Cluster expansion of a lattice gas on the maple-leaf lattice: how to share the energy among clusters

The infinite maple-leaf lattice consists of the integer points (x, y) with x + 3y not divisible by 7, with metric R² = x² + xy + y². Each site has an occupation n = 0 or 1, and H = Σ V nᵢnⱼ + Σ W nᵢnⱼnₖ + Σ Y nᵢnⱼnₖnₗ − Σ μ nᵢ, counting each pair once, with couplings labelled by symmetry class. W acts on every image of the equilateral triangle (1,0), (0,1), (1,1) (1 per site). Y acts on every image of the rhombus (1,0), (0,1), (1,1), (0,2) (1/2 per site).

class | R² | example | pairs per site
1 | 1 | (1,0) to (2,0) | 1
1′ | 1 | (1,0) to (0,1) | 1
1″ | 1 | (0,1) to (1,1) | 1/2

Bound the ground-state energy per site, E₀, for (V₁, V₁′, V₁″, W, Y, μ) = (4, 3, −4, 1, −2, 7), (5, 3, 3, −1, 1, 9) and (5, 2, 5, 1, 1, 11).

With spatial averages θ = ⟨n⟩, P = ⟨nᵢnⱼ⟩, T = ⟨nᵢnⱼnₖ⟩ and U = ⟨nᵢnⱼnₖnₗ⟩, the energy per site is E = V₁P₁ + V₁′P₁′ + (1/2)V₁″P₁″ + WT + (1/2)YU − μθ. If a cluster's energy ε averages to E over its symmetry images, then E₀ ≥ min ε. Equal shares divide each coefficient by the number of such terms in the cluster. Optimized shares, from a linear program, move weight between terms that are congruent under the lattice's symmetries. Consistent marginals also allow differences of congruent products that are not in H, which average to zero too. Every bound is checked exactly on all states. The clusters need not be nested, and a site's letter also stands for its value.

sites | cluster | terms in θ, P₁, P₁′, P₁″, T, U | states up to symmetry
4 | a (1,0), b (0,1), c (1,1), d (0,2) | 4, 2, 2, 1, 2, 1 | 10
6 | a (1,0), b (2,0), c (0,1), d (1,1), e (−1,2), f (0,2) | 6, 6, 2, 1, 2, 1 | 36
9 | a (1,−1), b (2,−1), c (1,0), d (2,0), e (3,0), f (0,1), g (1,1), k (2,1), l (0,2) | 9, 6, 6, 3, 6, 3 | 176
10 | a (2,−1), b (1,0), c (2,0), d (3,0), e (4,0), f (0,1), g (1,1), k (2,1), l (3,1), m (2,2) | 10, 6, 6, 5, 6, 1 | 528

The 6-site cluster can be checked by hand. The table below lists its states up to symmetry, with their sums of the terms in θ, P₁, P₁′, P₁″, T, U, and their energies.
For (4, 3, −4, 1, −2, 7), equal shares for (θ, P₁, P₁′, P₁″, T, U) are (−7/6, 2/3, 3/2, −2, 1/2, −1), which gives ε₁ ≥ −16/3. Adding −(2/3)(a + f) + (1/3)(b + e) + (1/3)(c + d) + (1/6)(ab + ef) − (1/3)(ad + cf) + (1/6)(bd + ce), which averages to 0, gives ε₁′ ≥ −11/3.
For (5, 3, 3, −1, 1, 9), equal shares are (−3/2, 5/6, 3/2, 3/2, −1/2, 1/2), which gives ε₂ ≥ −13/3. Adding −(1/12)(a + f) + (11/12)(b + e) − (5/6)(c + d) − (1/4)(ab + ef) + (1/2)(ad + cf) − (1/4)(bd + ce), which averages to 0, gives ε₂′ ≥ −19/6.
For (5, 2, 5, 1, 1, 11), equal shares are (−11/6, 5/6, 1, 5/2, 1/2, 1/2), which gives ε₃ ≥ −17/3. Adding (b + e) − (c + d) + (1/2)(ad + cf) − (1/2)(bd + ce), which averages to 0, gives ε₃′ ≥ −25/6.

abcdef | sums of its terms | 6ε₁ | 6ε₁′ | 6ε₂ | 12ε₂′ | 6ε₃ | 6ε₃′
000000 | 0, 0, 0, 0, 0, 0 | 0 | 0 | 0 | 0 | 0 | 0
000001 | 1, 0, 0, 0, 0, 0 | −7 | −11 | −9 | −19 | −11 | −11
000010 | 1, 0, 0, 0, 0, 0 | −7 | −5 | −9 | −7 | −11 | −5
000011 | 2, 1, 0, 0, 0, 0 | −10 | −11 | −13 | −19 | −17 | −11
000100 | 1, 0, 0, 0, 0, 0 | −7 | −5 | −9 | −28 | −11 | −17
000101 | 2, 0, 1, 0, 0, 0 | −5 | −7 | −9 | −29 | −16 | −22
000110 | 2, 0, 0, 0, 0, 0 | −14 | −10 | −18 | −35 | −22 | −22
000111 | 3, 1, 1, 0, 0, 0 | −8 | −7 | −13 | −29 | −22 | −22
001001 | 2, 1, 0, 0, 0, 0 | −10 | −14 | −13 | −31 | −17 | −20
001010 | 2, 1, 0, 0, 0, 0 | −10 | −5 | −13 | −28 | −17 | −20
001011 | 3, 3, 0, 0, 0, 0 | −9 | −9 | −12 | −24 | −18 | −18
001100 | 2, 0, 0, 1, 0, 0 | −26 | −22 | −9 | −38 | −7 | −19
001101 | 3, 1, 1, 1, 1, 0 | −17 | −19 | −7 | −29 | −4 | −13
001110 | 3, 1, 0, 1, 0, 0 | −29 | −22 | −13 | −38 | −13 | −22
001111 | 4, 3, 1, 1, 1, 0 | −16 | −14 | −6 | −22 | −5 | −11
010001 | 2, 0, 0, 0, 0, 0 | −14 | −16 | −18 | −26 | −22 | −16
010010 | 2, 0, 0, 0, 0, 0 | −14 | −10 | −18 | −14 | −22 | −10
010011 | 3, 1, 0, 0, 0, 0 | −17 | −16 | −22 | −26 | −28 | −16
010101 | 3, 1, 1, 0, 0, 0 | −8 | −7 | −13 | −29 | −22 | −25
010110 | 3, 1, 0, 0, 0, 0 | −17 | −10 | −22 | −35 | −28 | −25
010111 | 4, 2, 1, 0, 0, 0 | −11 | −7 | −17 | −29 | −28 | −25
011001 | 3, 1, 0, 0, 0, 0 | −17 | −19 | −22 | −38 | −28 | −25
011011 | 4, 3, 0, 0, 0, 0 | −16 | −14 | −21 | −31 | −29 | −23
011101 | 4, 2, 1, 1, 1, 0 | −20 | −19 | −11 | −29 | −10 | −16
011110 | 4, 2, 0, 1, 0, 0 | −32 | −22 | −17 | −38 | −19 | −25
011111 | 5, 4, 1, 1, 1, 0 | −19 | −14 | −10 | −22 | −11 | −14
100001 | 2, 0, 0, 0, 0, 0 | −14 | −22 | −18 | −38 | −22 | −22
100011 | 3, 1, 0, 0, 0, 0 | −17 | −22 | −22 | −38 | −28 | −22
100101 | 3, 1, 1, 0, 0, 0 | −8 | −16 | −13 | −32 | −22 | −25
100111 | 4, 2, 1, 0, 0, 0 | −11 | −16 | −17 | −32 | −28 | −25
101011 | 4, 3, 1, 0, 0, 0 | −7 | −11 | −12 | −25 | −23 | −23
101101 | 4, 2, 2, 1, 2, 1 | −14 | −22 | −2 | −14 | 2 | −4
101111 | 5, 4, 2, 1, 2, 1 | −13 | −17 | −1 | −7 | 1 | −2
110011 | 4, 2, 0, 0, 0, 0 | −20 | −22 | −26 | −38 | −34 | −22
110111 | 5, 4, 1, 0, 0, 0 | −10 | −11 | −16 | −25 | −29 | −23
111111 | 6, 6, 2, 1, 2, 1 | −12 | −12 | 0 | 0 | 0 | 0

For (4, 3, −4, 1, −2, 7), take vacancies only where 2x − y ≡ 3, 4 mod 7 (6-site cell). Its moments (θ, P₁, P₁′, P₁″, T, U) are (2/3, 1/3, 1/3, 2/3, 1/3, 1/3), so E₀ ≤ −11/3. The table gives a lowest state of each cluster under equal shares, and its lower bounds. Gaps, in brackets, are relative to the ordering energy (a uniformly random configuration’s energy minus this one’s), −35/16 + 11/3 = 71/48. Consistent marginals gain nothing over optimized shares on these clusters.

sites | lowest state | equal | optimized
4 | 0110 | −11/2 (124%) | −9/2 (56%)
6 | 011110 | −16/3 (113%) | −11/3
9 | 011010011 | −35/9 (15%) | −11/3
10 | 1001111001 | −5 (90%) | −11/3

So E₀ = −11/3. On 4 sites equal shares pick 0110, which, averaged over the cluster's symmetries, gives ⟨b⟩ = 1 but ⟨a⟩ = 0, although these are congruent.

For (5, 3, 3, −1, 1, 9), take particles only where 2x − y ≡ 1, 2, 5, 6, 10, 11 mod 14 (12-site cell). Its moments are (1/2, 1/6, 0, 1/3, 0, 0), so E₀ ≤ −19/6. Gaps, in brackets, are relative to the ordering energy, −71/32 + 19/6 = 91/96. Consistent marginals gain nothing over optimized shares on these clusters.

sites | lowest state | equal | optimized
4 | 1001 | −9/2 (141%) | −15/4 (62%)
6 | 110011 | −13/3 (123%) | −19/6
9 | 011010011 | −11/3 (53%) | −19/6
10 | 1001111001 | −24/5 (172%) | −19/6

So E₀ = −19/6.

For (5, 2, 5, 1, 1, 11), take vacancies only where x − y ≡ 0 mod 3 (18-site cell). Its moments are (2/3, 1/3, 1/3, 1/3, 0, 0), so E₀ ≤ −25/6. Gaps, in brackets, are relative to the ordering energy, −95/32 + 25/6 = 115/96. Consistent marginals gain nothing over optimized shares on these clusters.

sites | lowest state | equal | optimized
4 | 1001 | −11/2 (111%) | −9/2 (28%)
6 | 110011 | −17/3 (125%) | −25/6
9 | 101011011 | −5 (70%) | −25/6
10 | 1001111001 | −28/5 (120%) | −25/6

So E₀ = −25/6.

The linear programs for the two largest clusters took 0.07 s on 9 sites and 0.2 s on 10 sites.